Closing an energy window from both sides: 6 electrons in 8 orbitals of Ti(SH)₂ with its Ti–S4 bond stretched to 3.25 Å

Ti(SH)₂, linear at the metal, with its Ti–S4 bond stretched from 2.33 to 3.25 Å. It lies in the xy plane. Bond lengths in Å: Ti–S2 2.33. We keep 6 electrons in 8 delocalized ROHF/def2-SVP orbitals of the triplet, named by their main parts, and freeze the other 50. Filled in the mean field: 1 = σ(Ti–S2), 2 = σ(Ti–S4). Half filled: 3 = dxz(Ti), 4 = dxy(Ti). Empty: 5 = sd(Ti) − σ*(S2–Ti–S4), 6 = dyz(Ti), 7 = d(Ti), 8 = sd(Ti) − d(Ti) + σ*(S2–Ti–S4).

H = Σ h_pq E_pq + ½ Σ (pq|rs)(E_pq E_rs − δ_qr E_ps), where E_pq = a_p†a_q + b_p†b_q, and a and b annihilate up and down electrons. Our bounds are for this finite model, defined by these rounded integrals, with h_pq = h_qp, (pq|rs) = (qp|rs) = (rs|pq) and all others zero. Repulsion integrals under 8 were replaced by their mean field. All energies are in millihartree.
h11 = −2023, h22 = −1491, h33 = −2077, h44 = −2115, h55 = −1513, h66 = −2069, h77 = −2043, h88 = −1924, h12 = 12, h14 = −3, h15 = 44, h17 = 23, h18 = 132, h24 = 1, h25 = −43, h27 = 10, h28 = 83, h45 = −8, h47 = −1, h48 = −1, h57 = −60, h58 = −259, h78 = 44
(11|11) = 535, (11|22) = 137, (11|33) = 295, (11|44) = 314, (11|55) = 237, (11|66) = 314, (11|77) = 294, (11|88) = 315, (22|22) = 430, (22|33) = 209, (22|44) = 217, (22|55) = 209, (22|66) = 216, (22|77) = 210, (22|88) = 236, (33|33) = 670, (33|44) = 615, (33|55) = 341, (33|66) = 593, (33|77) = 618, (33|88) = 545, (44|44) = 664, (44|55) = 337, (44|66) = 590, (44|77) = 592, (44|88) = 568, (55|55) = 260, (55|66) = 332, (55|77) = 337, (55|88) = 316, (66|66) = 616, (66|77) = 577, (66|88) = 541, (77|77) = 624, (77|88) = 528, (88|88) = 541
(15|15) = 11, (18|18) = 30, (25|25) = 23, (28|28) = 20, (34|34) = 26, (35|35) = 13, (36|36) = 24, (37|37) = 14, (38|38) = 23, (46|46) = 24, (47|47) = 27, (48|48) = 14, (57|57) = 17, (58|58) = 38, (67|67) = 20, (68|68) = 19, (78|78) = 24
(11|12) = −37, (11|15) = −44, (11|17) = 10, (11|18) = 36, (11|25) = 21, (11|28) = −25, (11|58) = 21, (22|12) = 25, (22|18) = −17, (22|25) = −54, (22|27) = 10, (22|28) = 35, (22|58) = −14, (33|17) = −16, (33|18) = −65, (33|25) = 28, (33|27) = −10, (33|28) = −37, (33|45) = 8, (33|57) = 34, (33|58) = 108, (33|78) = −21, (44|17) = −17, (44|18) = −69, (44|25) = 27, (44|27) = −10, (44|28) = −39, (44|45) = 9, (44|57) = 26, (44|58) = 113, (44|78) = −22, (55|18) = −24, (55|25) = 13, (55|28) = −14, (55|57) = 13, (55|58) = 39, (66|17) = −15, (66|18) = −64, (66|25) = 26, (66|27) = −10, (66|28) = −38, (66|45) = 8, (66|57) = 40, (66|58) = 104, (77|17) = −17, (77|18) = −62, (77|25) = 27, (77|27) = −10, (77|28) = −36, (77|45) = 8, (77|57) = 36, (77|58) = 103, (77|78) = −18, (88|15) = −12, (88|17) = −13, (88|18) = −60, (88|25) = 17, (88|27) = −8, (88|28) = −34, (88|45) = 8, (88|57) = 25, (88|58) = 100, (88|78) = −11
(12|18) = −8, (15|18) = −10, (18|58) = −22, (25|28) = −19, (25|58) = 10, (28|58) = −11, (34|67) = 9, (34|68) = −9, (35|38) = 10, (35|46) = 8, (36|47) = −12, (38|46) = 11, (57|58) = 8, (57|78) = 8, (67|68) = −8

We want a narrow window on the energy E of the lowest triplet. Is the lower bound or the trial state more at fault? The variational 2-RDM (two-electron reduced density matrix) lower bound, or bootstrap, is a semidefinite program. Its unknowns are the one- and two-body moments (expectation values), and it minimizes ⟨H⟩ under conditions that the true state meets. The moments that it finds, the minimizer, need not be those of any state. They can be taken real, and averaged over spin rotations and the changes of orbitals' signs that leave H unchanged. For an open shell, averaging over rotations makes the program smaller but the bound weaker. We start with the sum rules ⟨N⟩ = 6, ⟨E_pq N⟩ = 6⟨E_pq⟩ and ⟨S²⟩ = 2, and with ⟨O†O⟩ ≥ 0 for every O that removes two electrons (the P condition), adds two (Q) or moves one (G). At each step we try further conditions, going on to larger ones, up to a limit, if none gains much. We shortlist them by their results, and from that list keep the cheapest that gains at least two thirds as much as the best. We then try some larger trial states, and take the smallest that would gain more than that condition did. As if full CI were out of reach, we allow at most 1285 coefficients.

For orbital 1, say, α1 = a1†a1, β1 = b1†b1, α1′ = 1 − α1, n1 = E11, m1 = 2 − n1, q1 = n1 − 1, S1 is its spin, and z1, s1 and d1 project on zero, single and double occupation. A configuration lists the number of electrons in each orbital. The upper bound comes from a cheap configuration-interaction (CI) trial state, here CI in the configurations 22110000, 22000110, 20112000, 20111001, 22000101, 02110002, 20110002 and 22001100, at −7054.602. Its main configurations, with their weights rounded down, are 22110000 94.6%, 22000110 4.0%, 22001100 0.75%, 22000101 0.30%, 20112000 0.13%, 20111001 0.12%. We start from the minimizer's likeliest configuration, and add others, now and later, in order of their gains in perturbation theory. Numbers are computed in floating point unless they are called proved. Proved bounds are rounded outwards. Unproved energies and gains can be off by 1 in their last digit, as we round them so that they add up. Working uses the printed numbers, an expectation value given without working uses the unrounded moments, and a 0 may be a small number rounded.

Step 1. P, Q and G give −7056.621, which leaves a gap of 2.019. We show a few of the moments, rounded, in units of 10⁻⁴. We mostly pick ones that differ a lot from the trial state's, or that a test below depends on.
moment | meaning | trial state | minimizer
q4 | excess electrons in dxy(Ti) | −506 | −1446
s4 | dxy(Ti) singly occupied | 9494 | 8553
m1n5 | holes in σ(Ti–S2) times electrons in orbital 5 | 0 | 63
m2n5 | holes in σ(Ti–S4) times electrons in orbital 5 | 77 | 197
q4n7 | excess electrons in dxy(Ti) times electrons in d(Ti) | −401 | −514
E81 | an electron from σ(Ti–S2) to orbital 8 | 0 | −178
E85 | an electron from orbital 5 to orbital 8 | 21 | 439
Against the trial state, the minimizer changes the terms of H that move no electrons by +13.69. Among the others, it saves most on moving an electron from orbital 5 to orbital 8 (−9.48).

Erdahl's T1 condition is ⟨O†O + OO†⟩ ≥ 0 for any sum O of products of three annihilators. The three-body terms cancel. T2 is like T1, but for products of a creator followed by two annihilators. The negative eigenvalues of the whole T1 matrix, over spin orbitals, add up to −552 in those units, with most weight on products of the orbitals 257 (16%), 256 (12%), 258 (11%) and 255 (9%). Those of T2 add up to −1932, led by 2†27 (4%), 2†15 (3%), 4†28 (3%) and 2†25 (3%).

To find the numbered tests, we scan thousands of simple inequalities at the minimizer, and pick a few that it breaks, favouring short ones with a large estimated gain.

(1) X = −q3 − q4 − n6 − n7, or 2 less the electrons in dxz(Ti), dxy(Ti), dyz(Ti) and d(Ti), takes integer values, so X² ≥ X.
⟨X⟩ = ⟨−q3 − q4 − n6 − n7⟩ = −(−661) − (−1446) − 579 − 526 = 1002
⟨X²⟩ = ⟨2 + n6 + n7 − s3 − s4 + 2 d6 + 2 d7 + 2 q3q4 + 2 q3n6 + 2 q3n7 + 2 q4n6 + 2 q4n7 + 2 n6n7⟩ = 20000 + 579 + 526 − 9338 − 8553 + 2(0) + 2(1) + 2(531) + 2(−579) + 2(−492) + 2(−525) + 2(−514) + 2(440) = 938
⟨½X(X − 1)⟩ = ½(938) − ½(1002) = −32, which is impossible. The trial state gives 0.

(2) An odd number of electrons in σ(Ti–S2) and σ(Ti–S4) leaves a net spin. With Y = m1 + m2 − 2 n5 + 1 and T = S1 + S2, Y + 2Tz is odd, so its square is at least 1, and averaging over rotations gives 3Y² + 4T² ≥ 3.
⟨Y²⟩ = ⟨1 + 3 m1 + 3 m2 + 2 z1 + 2 z2 + 8 d5 + 2 m1m2 − 4 m1n5 − 4 m2n5⟩ = 10000 + 3(40) + 3(115) + 2(15) + 2(48) + 8(24) + 2(32) − 4(63) − 4(197) = 9807
⟨T²⟩ = ⟨¾ s1 + ¾ s2 + 2 S1·S2⟩ = ¾(11) + ¾(19) + 2(0) = 22.5
⟨3Y² + 4T² − 3⟩ = 3(9807) + 4(22.5) − 30000 = −489, which is impossible. The trial state gives 172. Mixing in 489/661 ≈ 74% of the trial state would repair it, so alone it can close at most that much of the gap.

Three sets in braces give the orbitals for each of O's three factors. Doublet or quartet limits O to that spin. We can ask that a few orbitals have a positive reduced density matrix, with only the electron numbers and spins that the other orbitals can complete. Its higher moments are new unknowns, shared with any other condition on those orbitals.
A condition's cost is its number of Lagrange multipliers: one for an equation or inequality, and r(r + 1)/2 for each spin block with r rows, which makes 6304 for P, Q and G. Its least eigenvalue is that of its matrix at the current minimizer, in the moments' units, with a row for each distinct product of operators. Its gain is the rise in the bound when we add it and solve again. A density matrix has a row for each allowed state. Higher moments are chosen to make the least eigenvalue as large as possible, even where kept conditions share them.
To search for good orbitals for a type of condition, we estimate the gains of many choices, solve with up to three of the most promising, and list the best. Other candidates may just take the orbitals of a numbered test. In all we solve with 9 conditions, and list 6.
condition | cost | least eigenvalue | gain
(1) alone | 1 | – | 0.030
(2) alone | 1 | – | 0.049
T1 on {1,2,5}{1,2,8}{2,5,7,8} | 650 | −33 | 0.451
doublet T1 on {2,8}{1,2,5}{1,5,6,7,8} | 820 | −33 | 0.284
T2 on {1,3,4}†{1,2}{5,7,8} | 837 | −19 | 0.082
density matrix of {1,2,5,8} | 879 | −0.81 | 0.558
We keep T1 on {1,2,5}{1,2,8}{2,5,7,8}, and the gap falls to 1.568.

We can also lower the upper bound. The trial state has 10 coefficients, one for each spin-adapted configuration, and we try some with more.
trial state | coefficients | fall in energy
the same CI with 02111001, 21111000, 02112000 and 20001111 added | 20 | 0.395
CI with a fixed number of electrons in each group of orbitals (2 in {1,7}, 2 in {2,8}, 1 in {3,6}, 1 in {4,5}) | 100 | −5.946
multireference CISD (up to two electrons moved from 22110000 or 22000110) | 478 | 0.757
CI with at most four singly occupied orbitals | 1260 | 0.822
We move to multireference CISD (up to two electrons moved from 22110000 or 22000110), at −7055.359, and the gap falls to 0.811.

Step 2.
moment | meaning | trial state | minimizer
q4 | excess electrons in dxy(Ti) | −638 | −1044
s4 | dxy(Ti) singly occupied | 9361 | 8954
z1 | σ(Ti–S2) empty | 6 | 12
m2n5 | holes in σ(Ti–S4) times electrons in orbital 5 | 101 | 167
E85 | an electron from orbital 5 to orbital 8 | 24 | 235

The negative eigenvalues of T1 add up to −103, led by 256 (24%), 245 (9%), 257 (9%) and 255 (7%). Those of T2 add up to −803, led by 5†28 (4%), 8†25 (3%), 8†58 (3%) and 1†15 (3%).

(3) The spin of σ(Ti–S2) can't pair fully with d(Ti) and orbital 8 at once. They have spin j ≤ 1, and its product with a spin ½ is at least −(j + 1)/2. So S1·(S7 + S8) ≥ −s1.
⟨s1 + S1·S7 + S1·S8⟩ = 4 + (−6) + (−4) = −6, which is impossible. The trial state gives 1.

(4) This tests the amplitude for moving an electron from orbital 5 to orbital 8 with the T1 operators u = a2a5b6, v = a2b6a8 and w = a2b5a6, writing (u,v) for ⟨u†v + vu†⟩.
(u,u) = ⟨α2α5β6 + α2′α5′β6′⟩ = ⟨½ m2 − ¼ m2n5 − ¼ m2n6 + ¼ n5n6 + ⅓ S2·S5 − ⅓ S2·S6 − ⅓ S5·S6⟩ = ½(104) − ¼(167) − ¼(43) + ¼(100) + ⅓(−5) − ⅓(8) − ⅓(24) ≈ 12.2
(v,v) = ⟨α2β6α8 + α2′β6′α8′⟩ = ⟨½ m2 − ¼ m2n6 − ¼ m2n8 + ¼ n6n8 − ⅓ S2·S6 + ⅓ S2·S8 − ⅓ S6·S8⟩ = ½(104) − ¼(43) − ¼(117) + ¼(56) − ⅓(8) + ⅓(−5) − ⅓(14) = 17
(w,w) = ⟨α2β5α6 + α2′β5′α6′⟩ = ⟨½ m2 − ¼ m2n5 − ¼ m2n6 + ¼ n5n6 − ⅓ S2·S5 + ⅓ S2·S6 − ⅓ S5·S6⟩ = ½(104) − ¼(167) − ¼(43) + ¼(100) − ⅓(−5) + ⅓(8) − ⅓(24) ≈ 20.8
(u,v) = ⟨a8†a5α2′ − a8†a5β6⟩ = ⟨⅙ E85m2 − ⅓ E85n6 + ⅙ E82E25 − ⅙ E65E86⟩ = ⅙(−42) − ⅓(44) + ⅙(−22) − ⅙(−44) = −18
(u,w) = ⟨−a5†b6†b5a6⟩ = ⟨⅔ S5·S6⟩ = ⅔(24) = 16
(v,w) = ⟨a8†b6†b5a6⟩ = ⟨⅙ E85n6 + ⅓ E65E86⟩ = ⅙(44) + ⅓(−44) ≈ −7.3
For O = 3u + 2v − w, (O,O) = 9(12.2) + 4(17) + 20.8 + 12(−18) − 6(16) − 4(−7.3) ≈ −84, which is impossible. The trial state gives 33.

We solve with 11 conditions, and list 8.
condition | cost | least eigenvalue | gain
(4) with any coefficients | 6 | −6.3 | 0.005
density matrix of {1,7,8} | 104 | −0.28 | 0.038
(3) for every choice of orbitals | 168 | – | 0.015
density matrix of {1,2,5,8} | 879 | −0.71 | 0.287
density matrix of {1,5,7,8} | 879 | −0.28 | 0.200
density matrix of {2,5,6,8} | 879 | −0.58 | 0.157
T2 on {1,2,5,8}†{1,2}{5,7,8} | 1476 | −5.2 | 0.054
T1 on {2,5}{1,5,8}{1,2,4,6,7,8} | 1516 | −10 | 0.033
We keep the density matrix of {1,2,5,8}, and the gap falls to 0.524.

trial state | coefficients | fall in energy
the same CI with 20002101, 20001102 and 02001102 added | 481 | 0.039
multireference CISD (up to two electrons moved from 22110000, 22000110 or 22001100) | 558 | 0.042
CISDT (up to three electrons moved from 22110000) | 894 | −0.149
CI with at most four singly occupied orbitals | 1260 | 0.065
The condition gained more, so the trial state stays.

Step 3.
moment | meaning | trial state | minimizer
q4 | excess electrons in dxy(Ti) | −638 | −940
s4 | dxy(Ti) singly occupied | 9361 | 9057
m1n6 | holes in σ(Ti–S2) times electrons in dyz(Ti) | 2 | 23
S6·S8 | spin correlation of dyz(Ti) and orbital 8 | 6 | 21
E85 | an electron from orbital 5 to orbital 8 | 24 | 185
Against the trial state, the minimizer changes the terms of H that move no electrons by +5.19. Among the others, it saves most on moving an electron from orbital 5 to orbital 8 (−3.91).

The negative eigenvalues of T1 add up to −115, led by 256 (18%), 168 (13%), 255 (8%) and 268 (8%). Those of T2 add up to −794, led by 3†26 (3%), 8†56 (3%), 1†16 (2%) and 8†58 (2%).

(5) This tests the spins and occupations of σ(Ti–S2), dyz(Ti) and orbital 8 with the T1 operators u = a1a6b8 and v = a1b6a8.
(u,u) = ⟨α1α6β8 + α1′α6′β8′⟩ = ⟨½ m1 − ¼ m1n6 − ¼ m1n8 + ¼ n6n8 + ⅓ S1·S6 − ⅓ S1·S8 − ⅓ S6·S8⟩ = ½(25) − ¼(23) − ¼(35) + ¼(83) + ⅓(−6) − ⅓(−3) − ⅓(21) = 10.75
(v,v) = ⟨α1β6α8 + α1′β6′α8′⟩ = ⟨½ m1 − ¼ m1n6 − ¼ m1n8 + ¼ n6n8 − ⅓ S1·S6 + ⅓ S1·S8 − ⅓ S6·S8⟩ = ½(25) − ¼(23) − ¼(35) + ¼(83) − ⅓(−6) + ⅓(−3) − ⅓(21) = 12.75
(u,v) = ⟨−a6†b8†b6a8⟩ = ⟨⅔ S6·S8⟩ = ⅔(21) = 14
For O = u − v, (O,O) = 10.75 + 12.75 − 2(14) = −4.5, which is impossible. The trial state gives 4.9.

T2′ extends T2 by letting each of its two squares add its own single annihilators, on any of the same orbitals, to O. Braces limit O to some orbitals.
We solve with 23 conditions, and list 9. From a long list like this one we also drop some at random, but never the best of all.
condition | cost | least eigenvalue | gain
T1 on {1,6,8} | 37 | −2.5 | 0.004
(5) for every choice of orbitals | 168 | – | 0.003
T2 on {2,4,5,7,8}†{6}{5,8} | 265 | −20 | 0.012
doublet T1 on {2,5}{2,4,5,8}{4,5,6,8} | 465 | −14 | 0.022
density matrix of {1,5,7,8} | 879 | −0.05 | 0.050
quartet T2 on {1,2,5,7,8}†{1,4,5,7,8}{2,4,5,7,8} | 2850 | −6.0 | 0.054
doublet T1 on {1,4,5,6,8}{1,2,5,6,7,8}{2,4,5,6,7,8} | 6105 | −14 | 0.058
T1 on {1,2,4,5,6,7,8} | 6958 | −14 | 0.068
T2′ on {1,5,7,8}†{5,6,7,8}{1,4,5,6,8} | 10912 | −17 | 0.059
We keep the density matrix of {1,5,7,8}, and the gap falls to 0.474.

trial state | coefficients | fall in energy
the same CI with 20002101, 20001102 and 02001102 added | 481 | 0.039
the same CI with 20002101, 20001102, 02001102, 20102001, 20101002, 02002101, 02101002 and 20102010 added | 486 | 0.057
multireference CISD (up to two electrons moved from 22110000, 22000110 or 22001100) | 558 | 0.042
CI with at most four singly occupied orbitals | 1260 | 0.065
We move to the same CI with 20002101, 20001102, 02001102, 20102001, 20101002, 02002101, 02101002 and 20102010 added, at −7055.416, and the gap falls to 0.417.

Step 4. The unit is now 10⁻⁵.
moment | meaning | trial state | minimizer
q4 | excess electrons in dxy(Ti) | −6711 | −8599
s4 | dxy(Ti) singly occupied | 93280 | 91365
m1n6 | holes in σ(Ti–S2) times electrons in dyz(Ti) | 22 | 292
S6·S8 | spin correlation of dyz(Ti) and orbital 8 | 76 | 211
E85 | an electron from orbital 5 to orbital 8 | 503 | 1458

The negative eigenvalues of T1 add up to −1158, led by 256 (17%), 168 (16%), 255 (7%) and 166 (7%). Those of T2 add up to −7726, led by 3†26 (3%), 8†56 (3%), 6†28 (3%) and 6†38 (2%).

(6) This tests the spins and occupations of σ(Ti–S2), dyz(Ti) and orbital 8 with the T1 operators u = a1a6b8, v = a1b6a8 and w = a2b6a8.
(u,u) = ⟨α1α6β8 + α1′α6′β8′⟩ = ⟨½ m1 − ¼ m1n6 − ¼ m1n8 + ¼ n6n8 + ⅓ S1·S6 − ⅓ S1·S8 − ⅓ S6·S8⟩ = 94
(v,v) = ⟨α1β6α8 + α1′β6′α8′⟩ = ⟨½ m1 − ¼ m1n6 − ¼ m1n8 + ¼ n6n8 − ⅓ S1·S6 + ⅓ S1·S8 − ⅓ S6·S8⟩ = 107
(w,w) = ⟨α2β6α8 + α2′β6′α8′⟩ = ⟨½ m2 − ¼ m2n6 − ¼ m2n8 + ¼ n6n8 − ⅓ S2·S6 + ⅓ S2·S8 − ⅓ S6·S8⟩ = 334
(u,v) = ⟨−a6†b8†b6a8⟩ = ⟨⅔ S6·S8⟩ = 140
(u,w) = 0
(v,w) = ⟨−a2†a1 + a2†a1β6 + a2†a1α8⟩ = ⟨−½ E21 + ⅓ E21n6 + ⅙ E21n8 + ⅙ E61E26 − ⅙ E81E28⟩ = −42
For O = 12u − 12v − w, (O,O) = 144(94) + 144(107) + 334 − 288(140) − 24(0) + 24(−42) = −12050, which is impossible. The trial state gives 7462. So alone it can close at most 12050/19512 ≈ 62% of the gap.

Three-positivity is ⟨O†O⟩ ≥ 0 for every O with terms of degree one and three, with the three-body moments as new unknowns.
We solve with 9 conditions, and list 7.
condition | cost | least eigenvalue | gain
(6) alone | 1 | – | 0.006
T1 on {6}{8}{1,2} | 13 | −44 | 0.006
density matrix of {4,5,6,8} | 879 | −4.6 | 0.027
three-positivity on {4,5,6,8} | 5732 | −102 | 0.023
T1 on {1,2,4,5,6,7,8} | 6958 | −139 | 0.063
quartet T2 on {1,2,5,6,7,8}†{1,4,5,6,7,8}{2,4,5,6,7,8} | 8001 | −53 | 0.041
T2 on {2,3,4,5,7,8}†{1,5,8}{1,2,4,5,6,8} | 15831 | −212 | 0.031
We keep T1 on {1,2,4,5,6,7,8}, and the gap falls to 0.354.

trial state | coefficients | fall in energy
the same CI with 02102001, 20101011 and 02100012 added | 491 | 0.004
the same CI with 02102001, 20101011, 02100012, 00112002, 01111002, 01112001, 11002101 and 10111011 added | 510 | 0.007
CI with at most four singly occupied orbitals | 1260 | 0.008
The condition gained more, so the trial state stays.

Step 5.
moment | meaning | trial state | minimizer
n8 | electrons in orbital 8 | 1034 | 1985
q4 | excess electrons in dxy(Ti) | −6711 | −8324
s4 | dxy(Ti) singly occupied | 93280 | 91649
E85 | an electron from orbital 5 to orbital 8 | 503 | 1319
E63E84 | electrons from dxz(Ti) to dyz(Ti) and from dxy(Ti) to orbital 8 | 5291 | 6545
Against the trial state, the minimizer changes the terms of H that move no electrons by +2.91. Among the others, it saves most on moving an electron from orbital 5 to orbital 8 (−2.03).

The negative eigenvalues of T1 add up to −98, led by 256 (32%), 268 (12%), 168 (11%) and 235 (10%). Those of T2 add up to −4540, led by 3†26 (5%), 6†38 (3%), 6†35 (2%) and 7†26 (2%).

We solve with 8 conditions, and list 5.
condition | cost | least eigenvalue | gain
density matrix of {2,5,7,8} | 879 | −3.1 | 0.052
doublet T1 on {1,2,6}{1,2,4,5,8}{2,3,4,5,7,8} | 5886 | −13 | 0.001
T1 on {1,2,5,8}{2,3,5,6}{1,2,4,5,7} | 6156 | −17 | 0.002
quartet T2 on {1,2,5,6,7,8}†{1,4,5,6,7,8}{2,4,5,6,7,8} | 8001 | −10 | 0.014
T2 on {4,5,6,7,8}†{2,3,5,7,8}{2,5,6,7,8} | 17385 | −122 | 0.023
We keep the density matrix of {2,5,7,8}, and the gap falls to 0.302.

trial state | coefficients | fall in energy
the same CI with 02102001, 20101011 and 02100012 added | 491 | 0.004
the same CI with 02102001, 20101011, 02100012, 00112002, 01111002, 01112001, 11002101 and 10111011 added | 510 | 0.007
CI with at most four singly occupied orbitals | 1260 | 0.008
The condition gained more, so the trial state stays.

Step 6.
moment | meaning | trial state | minimizer
n8 | electrons in orbital 8 | 1034 | 1758
q4 | excess electrons in dxy(Ti) | −6711 | −7898
s4 | dxy(Ti) singly occupied | 93280 | 92081
E85 | an electron from orbital 5 to orbital 8 | 503 | 1099
E63E84 | electrons from dxz(Ti) to dyz(Ti) and from dxy(Ti) to orbital 8 | 5291 | 6598

The negative eigenvalues of T1 add up to −145, led by 235 (44%), 238 (21%), 256 (12%) and 168 (6%). Those of T2 add up to −4524, led by 3†26 (3%), 7†26 (3%), 6†38 (2%) and 8†48 (2%).

We solve with 6 conditions, and list 5.
condition | cost | least eigenvalue | gain
doublet T1 on {3}{1,5,8}{2,4,5,7,8} | 351 | −45 | 0.003
density matrix of {2,3,5,8} | 879 | −2.5 | 0.035
T2 on {4,5,6,7,8}†{2,3,5,7,8}{2,5,6,7,8} | 17385 | −121 | 0.030
three-positivity on {1,2,5,7,8} | 21330 | −17 | 0.061
quartet T2 | 25200 | −10 | 0.009
The last addition has raised the gain of T2 on {4,5,6,7,8}†{2,3,5,7,8}{2,5,6,7,8} from 0.023 to 0.030. We keep three-positivity on {1,2,5,7,8}, and the gap falls to 0.241.

trial state | coefficients | fall in energy
the same CI with 02102001, 20101011 and 02100012 added | 491 | 0.004
the same CI with 02102001, 20101011, 02100012, 00112002, 01111002, 01112001, 11002101 and 10111011 added | 510 | 0.007
CI with at most four singly occupied orbitals | 1260 | 0.008
The condition gained more, so the trial state stays.

We stop here, as the gap is under 0.3.

These six additions cost 31575. Leaving out each addition in turn would lose 0.000, 0.001, 0.000, 0.042, 0.002 and 0.061. So the density matrix of {1,5,7,8}, for one, could now be dropped. For comparison, with the last trial state, P, Q and G would leave 0.681 with all of T1 at a cost of 15792, or 0.084 with all of T2′ at a cost of 164856.

For the member of the multiplet with Sz = S, which S₊ annihilates, instead of the average over rotations, P, Q and G alone would cost 18200 and leave an energy gap of 0.612.

For the conditions that we kept, the Lagrange multipliers write H as a constant plus terms with nonnegative expectation values (a sum-of-squares certificate, too long to print). Rounding them and the trial state, checking in exact arithmetic and rounding the result outwards proves −7055.658 ≤ E ≤ −7055.416.
Evaluating the certificate in the trial state shows where the remaining gap is, rounded so as to add up: 0.093 in P, 0.006 in Q, 0.075 in G, 0.003 in the density matrix of {1,2,5,8}, 0.003 in the density matrix of {1,5,7,8}, 0.034 in T1 on {1,2,4,5,6,7,8}, 0.002 in the density matrix of {2,5,7,8} and 0.025 in three-positivity on {1,2,5,7,8}. The other condition has under 0.001. Full CI, which is affordable here, gives −7055.426, so 0.010 of the gap is the trial state's own error.